The ³D terms of f⁴ with a reversed quadrupole force: a test of Hund's first rule by pair counting

Four electrons occupy the 14 states of one l = 3 shell, without spin–orbit coupling. They interact with the Slater–Condon parameters F₂ = −20, F₄ = 9 and F₆ = 1 (F₂ = F²/225, F₄ = F⁴/1089, F₆ = F⁶/7361.64, and F⁰ is dropped). Bound E, the lowest of the two ³D terms, and compare it with the term that Hund's rules pick.

After allowing for any numerical error, bounds are rounded outwards (lower ones down, upper ones up). Gaps and percentages come from the printed numbers.

H = Σ V_λ n_λ, where n_λ counts the pairs of orbital angular momentum λ, and the V_λ for λ = 0, 1, … are
¹S: 60 F₂ + 198 F₄ + 1716 F₆ = 2298
³P: 45 F₂ + 33 F₄ − 1287 F₆ = −1890
¹D: 19 F₂ − 99 F₄ + 715 F₆ = −556
³F: −10 F₂ − 33 F₄ − 286 F₆ = −383
¹G: −30 F₂ + 97 F₄ + 78 F₆ = 1551
³H: −25 F₂ − 51 F₄ − 13 F₆ = 28
¹I: 25 F₂ + 9 F₄ + F₆ = −418
Hund's term ⁵I occurs once and contains the determinant with m = 3, 2, 1, 0 up. That has n₁ = 3/7, n₃ = 5/3 and n₅ = 82/21, so E(⁵I) = −1339.

Minimizing ⟨H⟩ over mean n_λ ≥ 0, under conditions that every state obeys, bounds E from below. Of the 6 pairs, spin 1 makes Y = n₁ + n₃ + n₅ = S(S + 1)/2 + 3·4·2/8 = 4 triplets. L = 2 fixes X = 2 n₁ + 6 n₂ + 12 n₃ + 20 n₄ + 30 n₅ + 42 n₆ at 6 + 4·2·12 = 102. So E ≥ −7711, at n₁ = 51/14, n₅ = 5/14 and n₆ = 2. The squares of the charge and spin multipoles of rank k ≤ 6 can't be negative: G_k = 4 + 2 Σ R_k n_λ ≥ 0 and G′_k = 12 + 2 (Σ_(λ odd) − 3 Σ_(λ even)) R_k n_λ ≥ 0, with the 6j symbol R_k = 7(−1)^λ{3 3 λ; 3 3 k}. With v particles unpaired (the seniority), the quasi-spin Casimir gives n₀ = (4 − v)(12 − v)/28. Only v = 4 occurs here, so n₀ = 0.

Each step imposes the violated condition that raises the bound most. Bounds come from the unrounded minima.
1. G₆ = 4 + (1716 n₀ − 1287 n₁ + 715 n₂ − 286 n₃ + 78 n₄ − 13 n₅ + n₆)/858 is −1.47 there. Imposing G₆ ≥ 0 gives E ≥ −6465, at n₁ ≈ 2.95, n₂ ≈ 0.535, n₅ ≈ 1.05 and n₆ ≈ 1.46. In its place, G′₁ (which was −3.5) would give −7032.
Now all 12 hold. The linear program's multipliers give a certificate, in which no term after the first is negative in this sector. Using Σ n_λ = 6,
H = −633555/98 + 2004 n₀ + (1971/7) n₃ + 2409 n₄ + (41613/49) G₆ + (5190/7) (Y − 4) + (657/28) (X − 102) ≥ −633555/98.

The best ³D vector in 23 determinants, with n_λ ≈ 0, 1.47, 0.96, 1.37, 0.08, 1.17, 0.96, gives E ≤ −4063. Its excess of 2402 over −6465 comes from the certificate's terms (multiplier times value in the unrounded state), led by (41613/49)·2.14 for G₆ (76%), (1971/7)·1.37 for n₃ (16%) and 2409·0.0842 for n₄ (8%). The linear program (1 ms) leaves a gap of 88% of 2724, that vector's distance to ⁵I. For O cubic in the fermion operators, O†O + OO† ≥ 0 has no three-body part. These T1 and T2 conditions (90 ms) raise the bound to −5694 (gap 60%).
So −4355 ≤ E − E(⁵I) ≤ −2724, with the lower bound from the run with T1 and T2, whose own certificate isn't printed. The trial state proves that ⁵I isn't the ground term.

Lower and upper bounds on the lowest term of each of these types, measured from ⁵I:
term | how many | linear program | + T1, T2 | at most
³P | 3 | −5220 | −4460 | −3009
³D | 2 | −5126 | −4355 | −2724
³F | 4 | −4986 | −4145 | −1385
³G | 3 | −4798 | −3807 | −1675
³H | 4 | −4437 | −3367 | −2328
³I | 2 | −3809 | −2825 | −1537
³K | 2 | −2947 | −2179 | −781
³L | 1 | −1851 | −1334 | 1479
³M | 1 | −618 | 196 | 879